Relaxation rate of a kinetically constrained spin chain

In equilibrium the sites of an infinite chain independently hold 0 or 1, with probabilities 2/3 and 1/3. Site i is redrawn at rate 1 in the surroundings ·00, ·11 and at rate 2 in the surroundings ·01 (the dot is site i), and is frozen otherwise. Bound the generator's gap Δ.

All bounds are rounded outwards (lower ones down, upper ones up). The percentage width comes from the printed bounds, as does the percentage after “at least”, which is rounded down.

Minus the generator is H = Σhᵢ, where hᵢ = g(1 − average over site i), and the rate g depends on the context, which is written with a dot for that site. A site with 11 on its right is always mobile, so that string can spread to free any site, and only constants are invariant.

On 2 free sites (in parentheses) between fixed ones, the nonzero blocks of H are
(00,01,10,11)00: [[2,−1,−1,0], [−2,2,0,0], [−2,0,3,−1], [0,0,−2,2]]/3, characteristic polynomial x(x − 1)(3x² − 6x + 2), eigenvalues 0, (3 − √3)/3, 1, (3 + √3)/3
(00,01,10,11)01: [[3,−2,−1,0], [−4,4,0,0], [−2,0,4,−2], [0,0,−4,4]]/3, characteristic polynomial x(x − 2)(3x² − 9x + 4), eigenvalues 0, (9 − √33)/6, 2, (9 + √33)/6
(00,10)10: [[2,−2], [−4,4]]/3, eigenvalues 0, 2
(00,01,10,11)11: [[3,−1,−2,0], [−2,3,0,−1], [−4,0,5,−1], [0,−2,−2,4]]/3, characteristic polynomial x(x − 1)(3x² − 12x + 11), eigenvalues 0, 1, (6 − √3)/3, (6 + √3)/3
(01,11)10: [[1,−1], [−2,2]]/3, eigenvalues 0, 1

On 3 free sites, the slowest blocks of H are
(000,001,010,011,100,101,110,111)00: [[3,−1,−1,0,−1,0,0,0], [−2,4,0,0,0,−2,0,0], [−2,0,3,−1,0,0,0,0], [0,0,−2,3,0,0,0,−1], [−2,0,0,0,4,−1,−1,0], [0,−4,0,0,−2,6,0,0], [0,0,0,0,−2,0,3,−1], [0,0,0,−2,0,0,−2,4]]/3, characteristic polynomial x(x − 1)(x − 2)(3x² − 6x + 2)(9x³ − 45x² + 63x − 23), eigenvalues 0, (3 − √3)/3, 0.572, 1, 1.55, …
(000,001,010,011,100,101,110,111)01: [[4,−2,−1,0,−1,0,0,0], [−4,6,0,0,0,−2,0,0], [−2,0,4,−2,0,0,0,0], [0,0,−4,5,0,0,0,−1], [−2,0,0,0,5,−2,−1,0], [0,−4,0,0,−4,8,0,0], [0,0,0,0,−2,0,4,−2], [0,0,0,−2,0,0,−4,6]]/3, characteristic polynomial x(x − 2)(3x² − 9x + 4)(9x⁴ − 81x³ + 246x² − 286x + 100), eigenvalues 0, (9 − √33)/6, 0.609, 1.62, 2, …
(000,010,100,110)10: [[3,−2,−1,0], [−4,4,0,0], [−2,0,4,−2], [0,0,−4,4]]/3, characteristic polynomial x(x − 2)(3x² − 9x + 4), eigenvalues 0, (9 − √33)/6, 2, (9 + √33)/6

A short certificate, checked exactly, is M = 0.3{h₁,h₂} + 0.47{h₂,h₃} + 0.23{h₃,h₄} + 0.7{h₁,h₃} + 0.3{h₂,h₄} + {h₁,h₄} + ΣᵢΣ_P aᵢ(P) g(P) Pᵢ ≥ 0, where h = Σg(P) P, with one projector P for each context:
context | g | a₁, a₂, a₃, a₄ | g − Σa
·00 | 1 | 0.11, 0.25, 0.2, 0.1 | 0.34
·01 | 2 | 0.35, 0.45, 0.65, 0.21 | 0.34
·11 | 1 | 0.37, 0.2, 0.01, 0.08 | 0.34
The anticommutators have total weight 1 at each distance up to 3, as in H², and farther terms commute and have products ≥ 0. So the translates of M add up to at most H² − 0.34H, and Δ ≥ 0.34.

Upper bounds. A test function Σₓe^(ikx)uₓ gives Δ ≤ f/S, its Dirichlet form over its variance, per site. Below, [w] is 1 where the string w occurs and 0 elsewhere. For u = [01] at k = π, f sums probability × rate × |change|² over one direction of each move that contributes: 0(1→0)00 8/81 × 2/3 × 1; 0(1→0)01 4/81 × 4/3 × 1; 0(1→0)11 2/81 × 2/3 × 4; 1(1→0)11 1/81 × 2/3 × 1. S is the Fourier sum of the covariances at all distances, and both come from unrounded values. The best few distinct bounds from each length of string, with k the best multiple of π/2 or π/3 for each u:
u | mean | covariance at distance 0, 1, … | k | S | f | Δ ≤
[0] | 2/3 | 2/9 | 0 | 2/9 | 2/9 | 1
[01] | 2/9 | 14/81, −4/81 | π | 22/81 | 50/243 | 25/33
[11] | 1/9 | 8/81, 2/81 | 0 | 4/27 | 28/243 | 7/9
[010] | 4/27 | 92/729, −16/729, 8/729 | π | 140/729 | 44/243 | 33/35
[011] | 2/27 | 50/729, −4/729, −4/729 | 0 | 34/729 | 34/729 | 1
[1100] | 4/81 | 308/6561, −16/6561, −16/6561, −16/6561 | π/3 | 340/6561 | 44/729 | 99/85
[11000] | 8/243 | 0.0318, −64/59049, −64/59049, −64/59049, … | π/3 | 2072/59049 | 112/2187 | 54/37
[110000] | 16/729 | 0.0215, −0.000482, −0.000482, −0.000482, … | π/3 | 0.02243 | 272/6561 | 1.85
Optimizing u on 2, 3, 7, 9 sites (2, 4, 64, 256 parameters, 0.4 s) gives Δ ≤ 0.756, 0.643, 0.61083, 0.610785.

Lower bounds. Let εₘ be the least nonzero level of m consecutive terms with the worst fixed boundary. Terms more than 2 apart commute, so their products are ≥ 0, and ‖h‖ ≤ 2. Squaring the block and adding its translates, as Knabe did, then gives Δ ≥ (mεₘ − 2² × 2)/(m − 2), which no length below makes positive. More flexibly, a semidefinite program makes Σᵢⱼhᵢhⱼ/(m − |i − j|) − γΣhᵢ/m + Y⊗1 − 1⊗Y ≥ 0 on the block, where Y acts on the excited states of m − 1 terms, within each class of strings that they connect. Over all translates Y cancels and only distant products are missing, so H² ≥ γH and Δ ≥ γ.
m | largest matrix | εₘ ≥ | that boundary | unknowns in Y | γ | seconds
3 | 8 | 0.4226 | …00 | 20 | 0.463 | 0.04
4 | 16 | 0.4226 | …00 | 96 | 0.564 | 0.04
5 | 32 | 0.4226 | …00 | 416 | 0.6071 | 0.1
6 | 64 | 0.4226 | …00 | 1728 | 0.61021 | 1
7 | 128 | 0.4226 | …00 | 7040 | 0.610722 | 44
8 | 256 | 0.4226 | …00 | – | not run | 0.1

What mattered at m = 6. Each version of that inequality is limited by a worst block state (uncertified), whose products at distance 0, 1, … add up to about the best γ, in units of its energy. With Y = 0 it has ≈0, ≈0, ≈0, ≈0, 50, 50% of its energy on successive terms, whereas Y forces equal shares.
version | % of its energy in the leading contexts | products by distance | γ
Y = 0 | ·00: 100 | 1.000, −0.693, ≈0, ≈0, ≈0, ≈0 | 0.307
no products beyond distance 2 | ·00: 73, ·01: 14, ·11: 13 | 1.145, −0.481, −0.136 | 0.528
full | ·00: 66, ·11: 18, ·01: 16 | 1.157, −0.417, −0.170, 0.031, 0.008, 0.001 | 0.61021

So 0.610722 ≤ Δ ≤ 0.610785, a width of 0.010% of the upper bound. The level ε₈ ≤ 0.4227, with ≈0, ≈0, ≈0, ≈0, ≈0, ≈0, 50, 50% of its energy on successive terms, lies at least 30% below Δ: the ends put it inside the bulk gap.